Bound states of a waveguide junction with four leads

· A · ↑ ·
B C D E F
↓ · ↓ · ↓

The lettered columns are 3, 3, 4, 5 and 3 wide, and the rows, from the top, 5 and 4 high. Each arrow continues its row or column to infinity. With hard walls, bound the eigenvalues λₙ of −∇² below the continuum.

Bounds are rounded outwards (lower ones down, upper ones up). Gaps and binding energies come from the printed numbers.

The leads are 3, 4 and 5 wide, so the continuum's edge is π²/25 = 0.3947842. Cutting off the leads and separating these pieces, with Neumann conditions on all sides that aren't entirely wall, can only lower any level that lies below the edge:

piece | size | hard on | levels/π²
A | 3×5 | left, right, top | too high: (1/3)² + (1/10)² = 109/900
BCDEF | 18×4 | left, right | (1/18)² + 0 = 1/324; (1/9)² + 0 = 1/81; (1/6)² + 0 = 1/36; too high: (2/9)² + 0 = 4/81

With three values below 1/25, at most three levels lie there. Hard walls around BCDEF give 85/1296, too high to show binding.

Cut each lead off. A hard wall at the cut raises the levels. A Robin wall with the coefficient κ = √(t − ε), where t is that lead's threshold, can only lower any level that lies below the energy ε. With ε at the edge, finite elements (Lehmann–Goerisch from below, Ritz from above) bracket the count:

lead kept, in widths | Robin levels ≥ | hard levels ≤ | count | time
0 | 0.3347, 0.5056 | 0.5898 | 0 to 1 | 0.4 s
1/2 | 0.3668, 0.4953 | 0.4315 | 0 to 1 | 0.5 s
3/2 | 0.3766, 0.4545 | 0.3881, 0.4940 | 1 | 0.7 s

Putting ε at the level gives the lower bound below, and trial tails that decay at the rate κ give the upper one. Binding is the edge minus the upper bound.

n | widest lead's κ | lower | upper | binding/edge | gap/binding
1 | 0.1185 | 0.380710 | 0.380723 | 3.56% | 0.092%

So exactly one level lies below the edge. The maps give the trial probabilities in percent (uncertified).

n = 1, with 52% in the leads:
 · <1  ·  ·  ·
<1  1  8 37  2